Jaynes–Cummings–Hubbard model on the fluorite lattice at filling 1

Each site of the infinite fluorite lattice (fcc A sites, bonded to B sites in all the tetrahedral holes) holds any number of photons a, and one two-level atom with lowering operator σ, so that n = a†a + σ†σ counts excitations. An A site (1/3 of all) has 8 neighbours, and a B site has 4 neighbours.
H = −Σ_⟨ij⟩ K_ij + Σ u_i, with K_ij = a_i†a_j + h.c. and u = 30σ†σ − 60(a†σ + σ†a).
Bound e, the lowest energy per site at mean density ⟨n⟩ = 1.

Bounds and percentage ranges are rounded outwards (lower ends down, upper ends up). Gaps and other percentages come from the printed numbers.

Anderson's bound writes H as a sum of overlapping cluster Hamiltonians h, each at least its lowest level. A chemical potential handles the density: replacing u by v = u + 36n shifts e by 36. Each h conserves N = Σ n, so small N can be diagonalized (levels at or near the minimum are rounded down, to certified floors). For the tail of large N, h is bounded by a sum of one-site floors, since ±K_ij ≤ n_i + n_j, and a tangent to the lower polariton, 15 − √(225 + 3600n), gives u ≥ −2888/91 − (1800/91)n.
A bond, from A to B, has h = −K₁₂ + (1/8)v₁ + ¼v₂. For N = 0…7 the lowest levels are 0, −2.966, −4.491, −3.852, −2.601, −0.96, 0.955, 3.076. For whole n the floor is (187/182)n − 361/91 ≥ n − 361/91 on A and (278/91)n − 722/91 ≥ n − 722/91 on B, so h ≥ N − 1083/91, which is at least −3.9011 from N = 8 on. So e ≥ −36 + 8/3 × (−4.491) ≥ −47.976.

Trial states bound e from above. The best Gutzwiller product of one-site states that was found has probabilities P(0), P(1), … ≈ 0.018, 0.964, 0.018, <0.001, … with |⟨a⟩| = 0.27 and |⟨σ⟩| = 0.15 on A, and 0.009, 0.982, 0.009, <0.001, … with |⟨a⟩| = 0.20 and |⟨σ⟩| = 0.11 on B. From its unrounded amplitudes, on-site energy −46.5688 and hopping −0.284 give e ≤ −46.852. Products of clusters of 2 and 1 sites, holding 1/8 of the bonds, give −46.878. Those of 4 sites, holding 5/16 of the bonds, give −46.919. A pair gas starts from n = 1 everywhere, each site in its lowest state, with energy −46.847. Exciting a bond to the normalized first-order correction to its two sites costs Δ = 22.61, with matrix element τ = 1.399. Let ψ be the square root of a distribution that excites disjoint bonds with weight y² each, y = 0.059. As ψ ≥ 0 and no off-diagonal element of H is positive, other hops can be dropped, and a bond that is excited with probability w adds at most w(Δ − 2τ/y). The monomer–dimer recursion gives w ≥ 0.003353. With 8/3 bonds per site that adds at most −0.221, so e ≤ −47.068.

In the table, a cluster's bonds first have equal weights within a class, each with its share of its ends. Then each u, n and bond gets its own weight. The chemical potential is optimized for every entry. Sectors up to the listed N are certified one by one, on symmetric states, which hold the lowest level by Perron–Frobenius. An asterisk means that the tail's floor is reached, so a higher N could do better. Gaps from the reweighted bounds to −47.068 are relative to T = 0.424, the size of the retained hopping energy in the pair gas.
clusters | sites | N ≤ | states in the largest sector | e ≥ (equal) | e ≥ (reweighted) | gap | seconds
bonds | 2 | 18 | 72 | −47.976 | −47.976 | 214% | 0.09
pairs of adjacent bonds | 3, 3 | 26 | 1379 | −47.686 | −47.606* | 127% | 4
4-rings | 4 | 16 | 3017 | −47.519 | −47.519 | 106% | 0.5

At the optimum the 4-site cluster has N = 4. Thus −47.519 ≤ e ≤ −47.068, and the Gutzwiller bound is too high by 50% to 158% of T.

With the hopping scaled by s, using reweighted 4-rings:
s | e ≥ | Gutzwiller e ≤
1/4 | −46.886 | −46.846
1/2 | −47.005 | −46.846
3/4 | −47.213 | −46.846
5/4 | −47.930 | −47.084
3/2 | −48.445 | −47.543
2 | −49.758 | −48.857
As e is concave in s, the true hopping energy at s = 1 is at least (−49.758 + 47.068)/1 = −2.69 and at most (−47.068 + 46.886)/0.75 < −0.242.